Proving Temple's hypothesis for ¹A₁, ³A₁ and ³B₂ in two electrons on charges 3/2, 1 and 1 (equilateral triangle, R = 2.5 bohr)

Two electrons move in the continuum around fixed point charges: X(1), X(2) and X(3) form an equilateral triangle of side R, where R = 2.5. In atomic units Ĥ = h₁ + h₂ + 1/r₁₂, with h = −∇²/2 − (3/2)/r_X(1) − 1/r_X(2) − 1/r_X(3). Energies omit the Coulomb energy among the centres, 1/2.5 + 2·(3/2)/2.5 = 1.6. The point group is C2v, with X(1) at (0, 0, 1.24), X(2) at (0, 1.25, −0.93) and X(3) at (0, −1.25, −0.93). In each of the sectors ¹A₁ (totally symmetric), ³A₁ and ³B₂ (transforming like y), the levels are E₀ ≤ E₁ ≤ …, with each multiplet counted once. How much repulsion must a bound on E₁ keep for Temple's inequality to bound E₀?

Bounds are rounded outwards (lower ones and ρ down, upper ones up). Gaps and widths come from the printed numbers, and the gaps are rounded up.

For a normalized ψ of K symmetrized correlated Gaussians, λ = ⟨Ĥ⟩ is an upper bound and r = (Ĥ − λ)ψ is the residual. If λ < ρ ≤ E₁, then (Ĥ − E₀)(Ĥ − ρ) ≥ 0, which gives Temple's E₀ ≥ λ − ‖r‖²/(ρ − λ). Even with half its kinetic energy, h is certified to stay above −3.3. So with T the electrons' kinetic energy and any s > 0, Ĥ + c ≥ (T + s)/2 for c = 6.6 + s/2. Dividing the product by Ĥ + c discounts the residual's short wavelengths, and gives the weighted bound E₀ ≥ λ − μ(ρ + c)/(ρ − λ) for a certified μ ≥ 2⟨r|(T + s)⁻¹|r⟩. Both norms are rounded up far enough to cover the rounding of λ.

The states of h below −0.293 are counted by the eigenvalues above 1 of its Birman–Schwinger kernel. Expanding that in 1518 Sturmians, with a bound on the rest, shows that eigenvalue number 30 is at most 0.966, so there are only 29: 12×a₁ + 7×b₂ + 7×b₁ + 3×a₂. Gaussian orbitals |i⟩ approximate those, and 5×a₁ + 3×b₂ + 2×b₁ + a₂ more, marked °, allow for correlation. Bounds on their residuals prove h ≥ Σ eᵢ|i⟩⟨i| − 0.293(1 − P), where P projects on all 40. These are the main ones used below, with their radius about the centre of charge, their mean inverse distance from each kind of centre (which shows where they sit) and their e:

orbital | √⟨r²⟩ | ⟨1/r_X(1)⟩ | ⟨1/r_X(2)⟩ | e
1a₁ | 1.53 | 1.34 | 0.48 | −1.9791
2a₁ | 1.90 | 0.68 | 0.72 | −1.4780
1b₂ | 2.12 | 0.42 | 0.76 | −1.2781
3a₁ | 3.5 | 0.43 | 0.32 | −0.7953
2b₂ | 3.0 | 0.46 | 0.40 | −0.7516
4a₁ | 3.2 | 0.40 | 0.40 | −0.7252
5a₁ | 3.5 | 0.33 | 0.36 | −0.6292
6a₁ | 4.3 | 0.33 | 0.29 | −0.6144
3b₂ | 4.7 | 0.25 | 0.31 | −0.5701
7a₁ | 6.1 | 0.24 | 0.22 | −0.4352
17a₁° | 4.2 | 0.94 | 0.40 | −0.0820

Without repulsion a configuration has its bare energy, the sum of its e. A state with an electron outside P is only known to lie above −1.9791 − 0.293 = −2.2721, a ceiling on every bound from these orbitals. Bazley's projection restores part of the repulsion: by Cauchy–Schwarz, 1/r₁₂ is at least the operator that is (Q r₁₂ Q)⁻¹ on a set Q of configurations and 0 elsewhere, so that replacement lowers every level. A bound is set either by an eigenvalue of the matrix inside Q or by something left outside. Q starts from the lowest two configurations. Each later step adds the lowest one outside if that holds the bound down, and otherwise the one that gains most at that step. The first few give a certificate: with their bare energies D on a diagonal and a rounded matrix M ≥ Q r₁₂ Q, completing squares in D + M⁻¹ − x leaves as many negative ones as there are eigenvalues below x. That is done with the exact M⁻¹ and shown rounded, without terms under 0.0005, and rounding M and x can leave it a little below the table's row for the same configurations. The conclusions use each table's last row, and not these short certificates. Each table also shows how far below λ the two bounds on E₀ fall with that ρ, rounded up.

¹A₁ has 17·18/2 (a₁⊗a₁) + 10·11/2 (b₂⊗b₂) + 9·10/2 (b₁⊗b₁) + 4·5/2 (a₂⊗a₂) = 263 configurations. With K = 256 (89 s), λ = −3.2886112, ‖r‖² = 0.0193, s = 2, c = 7.6 and μ = 1.46×10⁻⁶.

added to Q | its bare energy | ρ set by | ρ | ρ − λ | Temple gap | weighted gap
nothing |  | 1a₁ 2a₁ | −3.458 | −0.1693888 | no bound | no bound
(1a₁)² | −1.9791 − 1.9791 = −3.9582 | Q's matrix | −3.351 | −0.0623888 | no bound | no bound
1a₁ 2a₁ | −1.9791 − 1.4780 = −3.4571 | (2a₁)² | −2.956 | 0.3326112 | 0.0581 | 0.0000204
(2a₁)² | −1.4780 − 1.4780 = −2.9560 | Q's matrix | −2.908 | 0.3806112 | 0.0508 | 0.0000180
1a₁ 4a₁ | −1.9791 − 0.7252 = −2.7043 | Q's matrix | −2.901 | 0.3876112 | 0.0498 | 0.0000177
1a₁ 17a₁° | −1.9791 − 0.0820 = −2.0611 | Q's matrix | −2.896 | 0.3926112 | 0.0492 | 0.0000175
1a₁ 6a₁ | −1.9791 − 0.6144 = −2.5935 | Q's matrix | −2.891 | 0.3976112 | 0.0486 | 0.0000173
all 263 |  | Q's matrix | −2.846 | 0.4426112 | 0.0437 | 0.0000157

In this order it takes two configurations to lift ρ above λ. For the first three, with x = −2.909:

rows of M | rows of M⁻¹, to four decimals | diagonal of D + M⁻¹ − x
1.647  −0.438  −0.301 | 0.6547  0.1296  0.0714 | −0.3945
−0.438  2.096  0.212 | 0.1296  0.5071  −0.0288 | −0.0410
−0.301  0.212  2.376 | 0.0714  −0.0288  0.4325 | 0.3855

The quadratic form is about −0.395(v₁ − 0.328v₂ − 0.181v₃)² + 0.398(v₃ − 0.014v₂)² + 0.0015v₂². Outside Q nothing is below 1a₁ 3a₁ at −2.7744, so E₁ ≥ −2.909, against the table's −2.908.

³A₁ has 17·16/2 (a₁⊗a₁) + 10·9/2 (b₂⊗b₂) + 9·8/2 (b₁⊗b₁) + 4·3/2 (a₂⊗a₂) = 223 configurations. With K = 256 (85 s), λ = −3.0547708, ‖r‖² = 0.0186, s = 2, c = 7.6 and μ = 1.23×10⁻⁶.

added to Q | its bare energy | ρ set by | ρ | ρ − λ | Temple gap | weighted gap
nothing |  | 1a₁ 3a₁ | −2.775 | 0.2797708 | 0.0665 | 0.0000213
1a₁ 2a₁ | −1.9791 − 1.4780 = −3.4571 | 1a₁ 3a₁ | −2.775 | 0.2797708 | 0.0665 | 0.0000213
1a₁ 3a₁ | −1.9791 − 0.7953 = −2.7744 | 1a₁ 4a₁ | −2.705 | 0.3497708 | 0.0532 | 0.0000173
1a₁ 4a₁ | −1.9791 − 0.7252 = −2.7043 | 1a₁ 5a₁ | −2.609 | 0.4457708 | 0.0418 | 0.0000138
1a₁ 5a₁ | −1.9791 − 0.6292 = −2.6083 | 1a₁ 6a₁ | −2.594 | 0.4607708 | 0.0404 | 0.0000134
1a₁ 6a₁ | −1.9791 − 0.6144 = −2.5935 | Q's matrix | −2.478 | 0.5767708 | 0.0323 | 0.0000110
1a₁ 7a₁ | −1.9791 − 0.4352 = −2.4143 | Q's matrix | −2.476 | 0.5787708 | 0.0322 | 0.0000109
all 223 |  | Q's matrix | −2.464 | 0.5907708 | 0.0315 | 0.0000107

Dropping the repulsion already gives ρ > λ. For the first three, with x = −2.477:

rows of M | rows of M⁻¹, to four decimals | diagonal of D + M⁻¹ − x
2.71  −0.16  −0.33 | 0.3742  0.0170  0.0342 | −0.6059
−0.16  3.36  0.08 | 0.0170  0.2986  −0.0051 | 0.0012
−0.33  0.08  3.57 | 0.0342  −0.0051  0.2834 | 0.0561

The quadratic form is about −0.606(v₁ − 0.028v₂ − 0.056v₃)² + 0.0580(v₃ − 0.072v₂)² + 0.0013v₂². Outside Q nothing is below 1a₁ 5a₁ at −2.6083, so E₁ ≥ −2.6083.

³B₂ has 17·10 (a₁⊗b₂) + 9·4 (b₁⊗a₂) = 206 configurations. With K = 256 (88 s), λ = −2.8661685, ‖r‖² = 0.0176, s = 2, c = 7.6 and μ = 1.87×10⁻⁶.

added to Q | its bare energy | ρ set by | ρ | ρ − λ | Temple gap | weighted gap
nothing |  | 2a₁ 1b₂ | −2.757 | 0.1091685 | 0.162 | 0.0000830
1a₁ 1b₂ | −1.9791 − 1.2781 = −3.2572 | 2a₁ 1b₂ | −2.757 | 0.1091685 | 0.162 | 0.0000830
2a₁ 1b₂ | −1.4780 − 1.2781 = −2.7561 | 1a₁ 2b₂ | −2.731 | 0.1351685 | 0.131 | 0.0000674
1a₁ 2b₂ | −1.9791 − 0.7516 = −2.7307 | 1a₁ 3b₂ | −2.550 | 0.3161685 | 0.0557 | 0.0000299
1a₁ 3b₂ | −1.9791 − 0.5701 = −2.5492 | Q's matrix | −2.418 | 0.4481685 | 0.0393 | 0.0000217
2a₁ 3b₂ | −1.4780 − 0.5701 = −2.0481 | Q's matrix | −2.416 | 0.4501685 | 0.0391 | 0.0000216
1b₂ 6a₁ | −1.2781 − 0.6144 = −1.8925 | Q's matrix | −2.414 | 0.4521685 | 0.0390 | 0.0000215
all 206 |  | Q's matrix | −2.398 | 0.4681685 | 0.0376 | 0.0000208

Dropping the repulsion already gives ρ > λ. For the first three, with x = −2.42:

rows of M | rows of M⁻¹, to four decimals | diagonal of D + M⁻¹ − x
2.78  −0.02  −0.13 | 0.3605  0.0031  0.0157 | −0.4767
−0.02  2.90  −0.12 | 0.0031  0.3454  0.0140 | 0.0093
−0.13  −0.12  3.00 | 0.0157  0.0140  0.3346 | 0.0239

The quadratic form is about −0.477(v₁ − 0.007v₂ − 0.033v₃)² + 0.0244(v₃ + 0.576v₂)² + 0.0012v₂². Outside Q nothing is below 1a₁ 3b₂ at −2.5492, so E₁ ≥ −2.5492.

Below, E₀ is enclosed by λ and the smallest gap. Separate Ritz calculations bound E₁ from above. The width of E₀'s enclosure is given relative to the ionization energy (the ion's ground energy, from a separate trial function, less this level's upper bound: −1.979 + 3.288 = 1.309 for ¹A₁, −1.979 + 3.054 = 1.075 for ³A₁, −1.979 + 2.866 = 0.887 for ³B₂).

sector | leading configurations of E₀ → E₁ (uncertified) | E₀ | width | E₁ | E₁ − E₀
¹A₁ | (1a₁)² (80%) → 1a₁ 2a₁ (75%) | [−3.2886269, −3.2886112] | 0.0012% | [−2.846, −2.809] | [0.442, 0.480]
³A₁ | 1a₁ 2a₁ (98%) → 1a₁ 3a₁ (86%) | [−3.0547815, −3.0547708] | 0.0010% | [−2.464, −2.458] | [0.590, 0.597]
³B₂ | 1a₁ 1b₂ (98%) → 2a₁ 1b₂ (57%) | [−2.8661893, −2.8661685] | 0.0023% | [−2.398, −2.391] | [0.468, 0.476]

The second Ritz value of ψ's Gaussians, −2.453 in ³A₁ and −2.388 in ³B₂, is above E₁ and would be a false ρ. The lowest triplet is ³A₁, as the same methods give ³B₂ ≥ −2.8661893, ³B₁ ≥ −2.5723 and ³A₂ ≥ −2.3191.